Delsarte–Yudin and Cohn–Woo three-point bounds for 23 particles on the sphere S² with the Yukawa repulsion exp(−3r)/r

N = 23 classical particles lie on the unit sphere in ℝ³, and r is the chord between two. The energy E sums exp(−3r)/r over all 253 pairs, and E₀ is its minimum.

Bounds are rounded outwards (lower ones down, upper ones up). The percentages that pairs and triples leave or close come from the printed bounds.

Write exp(−3r)/r as f(t), with t = x·y = 1 − r²/2. The zonal polynomials of S² are P₁ = t, P₂ = (3t² − 1)/2, P₃ = (5t³ − 3t)/2, P₄ = (35t⁴ − 30t² + 3)/8, P₅ = (63t⁵ − 70t³ + 15t)/8, P₆ = (231t⁶ − 315t⁴ + 105t² − 5)/16, P₇ = (429t⁷ − 693t⁵ + 315t³ − 35t)/16, … By the addition theorem, each structure factor S_k = 1 + (2/23) Σ_pairs P_k(t) is a sum of squares. For h = Σ c_k P_k,
E = 264.5 c₀ − 11.5 h(1) + Σ_pairs (f − h) + 11.5 Σ_(k≥1) c_k S_k,
so E₀ ≥ 264.5 c₀ − 11.5 h(1) if h ≤ f and c₁, c₂, … ≥ 0.

Where should h touch f? The uniform moments are ⟨t^j⟩ = 0, 1/3, 0, 1/5, 0, 1/7, 0, 1/9, … If S₁ to S_m vanished, a particle's 22 partners would have Σ t^j = 23⟨t^j⟩ − 1 = −1, 20/3, −1, 18/5, −1, 16/7, −1, 14/9, … up to j = m. Rule m, the Gauss or Radau quadrature for these sums, puts w partners at each root t of a polynomial. As f's derivatives are nonnegative, its Hermite interpolant there is an h ≤ f. Each has c_k ≥ 0, and proves E₀ ≥ 11.5 Σ w f. The last column is the rule's own 1 + Σ w P_(m+1)(t), which no real configuration can make negative. All entries are calculated from the unrounded t and w.
m | polynomial | t (w) | f(t) | lower bound | S_(m+1)
1 | 22t + 1 | −1/22 (22) | 0.009034 | 2.28 | −9.9
2 | (t + 1)(63t − 17) | −1 (5.46), 0.270 (16.54) | 0.001239, 0.02205 | 4.27 | −10
3 | 57t² + 6t − 17 | −0.601 (10.86), 0.496 (11.14) | 0.002604, 0.04900 | 6.60 | −6.6
4 | (t + 1)(85t² − 22t − 17) | −1 (2.39), −0.336 (11.05), 0.595 (8.57) | 0.001239, 0.004536, 0.07466 | 7.96 | −6.3
5 | 70t³ + 15t² − 36t − 3 | −0.794 (5.84), −0.082 (9.48), 0.661 (6.67) | 0.001797, 0.008245, 0.1029 | 8.916 | −3.8
6 | (t + 1)(385t³ − 45t² − 165t + 9) | −1 (1.26), −0.627 (6.69), 0.054 (8.25), 0.689 (5.81) | 0.001239, 0.002477, 0.01174, 0.1192 | 9.282 | −2.2
7 | 245t⁴ + 140t³ − 150t² − 60t + 9 | −0.899 (2.96), −0.491 (6.21), 0.119 (7.35), 0.699 (5.48) | 0.001483, 0.003261, 0.01406, 0.1255 | 9.383 | 1.9
At m = 8, the rule has a root outside (−1, 1). Rule 7 has S₉ = 7.0, S₁₀ = −0.90, S₁₁ = −1.7, S₁₂ = 1.4, S₁₃ = −0.024. Imposing S_k ≥ 0 up to k = 24 gives 9.407.

For an explicit h of degree 7, round the nodes to −0.9, −0.9, −0.5, −0.5, 0.1, 0.1, 0.7, 0.7 (doubled where h is tangent). Calculated unrounded and shown to 5 decimals, f's divided differences are
order 0: 0.00148, 0.00148, 0.0032, 0.0032, 0.01332, 0.01332, 0.12639, 0.12639
order 1: 0.00267, 0.00429, 0.0066, 0.01686, 0.03717, 0.18846, 0.70016
order 2: 0.00406, 0.00578, 0.0171, 0.03385, 0.25214, 0.85284
order 3: 0.00429, 0.01132, 0.02791, 0.18191, 1.00115
order 4: 0.00704, 0.01659, 0.12834, 0.6827
order 5: 0.00955, 0.06984, 0.46197
order 6: 0.03768, 0.24508
order 7: 0.12962
h = 0.00148 + 0.00267(t + 0.9) + 0.00406(t + 0.9)² + 0.00429(t + 0.9)²(t + 0.5) + 0.00704(t + 0.9)²(t + 0.5)² + 0.00955(t + 0.9)²(t + 0.5)²(t − 0.1) + 0.03768(t + 0.9)²(t + 0.5)²(t − 0.1)² + 0.12962(t + 0.9)²(t + 0.5)²(t − 0.1)²(t − 0.7)
= 0.01003 + 0.02865t + 0.04084t² + 0.00793t³ + 0.00308t⁴ + 0.17104t⁵ + 0.28397t⁶ + 0.12962t⁷
= 0.06483 + 0.14992 P₁ + 0.16421 P₂ + 0.13418 P₃ + 0.08921 P₄ + 0.04831 P₅ + 0.01967 P₆ + 0.00483 P₇.
Here f − h = (t + 0.9)²(t + 0.5)²(t − 0.1)²(t − 0.7)² f⁽⁸⁾(ξ)/40320 ≥ 0, h(1) = 0.6752 and E₀ ≥ 9.38.

Could real particles follow rule 7? Call its shells A, B, C, D. The polynomials ℓ_a = Σ ℓ_ak P_k that are 1 on shell a and 0 on the others are 0.1028 − 0.4247 P₁ + 0.3287 P₂ − 0.6022 P₃, 0.344 − 0.1754 P₁ + 0.1821 P₂ + 1.3508 P₃, 0.2164 − 0.1949 P₁ − 1.2799 P₂ − 1.1119 P₃, 0.3368 + 0.795 P₁ + 0.7691 P₂ + 0.3633 P₃. Sums of their products would be uniform averages, so a pair in shell c, at t, would carry 23 Σ ℓ_ak ℓ_bk P_k(t)/n_k − ℓ_a(1)δ_bc − ℓ_b(1)δ_ac triangles with the other sides a and b, where n_k = 1, 3, 5, 7 counts harmonics. The table uses the unrounded t and ℓ, and takes each triangle on one of its sides.
ab on c | Gram determinant | count
AA on A | −2.876 | −0.012
AB on A | −1.649 | 0.044
AC on A | −0.437 | −0.094
AD on A | 0.025 | 2.023
BB on A | −0.722 | −0.184
BC on A | 0.042 | 3.02
BD on A | 0.079 | 3.331
CC on A | 0.138 | 4.282
CD on A | −0.46 | 0.141
DD on A | −1.662 | −0.012
BB on B | 0.042 | 1.824
BC on B | 0.562 | 1.928
BD on B | 0.367 | 1.546
CC on B | 0.717 | 1.677
CD on B | 0.175 | 2.304
DD on B | −0.696 | 0.045
CC on C | 0.961 | 1.536
CD on C | 0.503 | 1.67
DD on C | 0.126 | 1.808
DD on D | 0.218 | 2.013
The count is negative for AA on A, AC on A, BB on A and DD on A. The count is positive, although a negative determinant forbids the triangle, for AB on A, CD on A and DD on B.

For three distinct particles x, y, z let u = x·y, v = x·z, p = y·z − uv and q = (1 − u²)(1 − v²). The zonal polynomials of the azimuths about x become Q₀ = 1, Q₁ = p, Q₂ = 2p² − q, Q₃ = 4p³ − 3pq, Q₄ = 8p⁴ − 8p²q + q², Q₅ = 16p⁵ − 20p³q + 5pq², … Averaged over triples, M_k[i, j] = 21⟨u^i v^j Q_k⟩ + ⟨u^(i+j) (1 − u²)^k⟩ is positive semidefinite, by the same addition theorem, and the Gram determinant requires q ≥ p². A semidefinite program adds this up to total degree D, and interval arithmetic verifies its bound.
D | moments | nearest shells t (w) with w > 0.06, uncertified | lower bound | seconds
14 | 146 | …, −0.48 (4.7), −0.09 (0.5), 7×10⁻⁵ (3.5), 0.21 (4), 0.7 (5.3) | 9.408 | 2.2
16 | 203 | …, −0.03 (3.1), 0.17 (4.6), 0.39 (0.3), 0.69 (3.3), 0.72 (2) | 9.4249 | 8.5

The best of 1000 numerical descents has, numerically, the point group D3, 5 kinds of site (6 + 6 + 6 + 3 + 2) and the Delaunay coordinations 5 (×12), 6 (×11), with t from −1 to 0.751. Its verified energy gives 9.4249 ≤ E₀ ≤ 9.5168. Pairs alone leave 1.2% of the upper bound. Triples close 0.9% of that at D = 14 and 16.3% at D = 16, leaving 0.97%.

At D = 16 the gain over pairs (uncertified) falls to 94% without q ≥ p², 90% without M₀, 17% without M₁, 38% without M₂, 32% without M₃, 89% without M₄ and 85% without M₅. These tests don't cover the other constraints. S₁ to S₁₀ are 0, 0.00080, 0, 0.00067, 0, 0.0048, 0, 2.9, 4.6, 0 in the relaxed optimum (where 0 means under 10⁻⁴) and 0, 0.0015, 0.0029, 0.010, 0.0046, 0.025, 0.21, 3.1, 3.4, 0.64 in the trial. On the trial, the certificate's slack comes from penalized triangles (61%), the S_k (7%), M₁ (7%), M₅ (6%), M₀ (6%) and smaller terms (13%). No pair's slack can exceed the gap, so interval bounds on it show that a ground state has every r ≥ 0.38.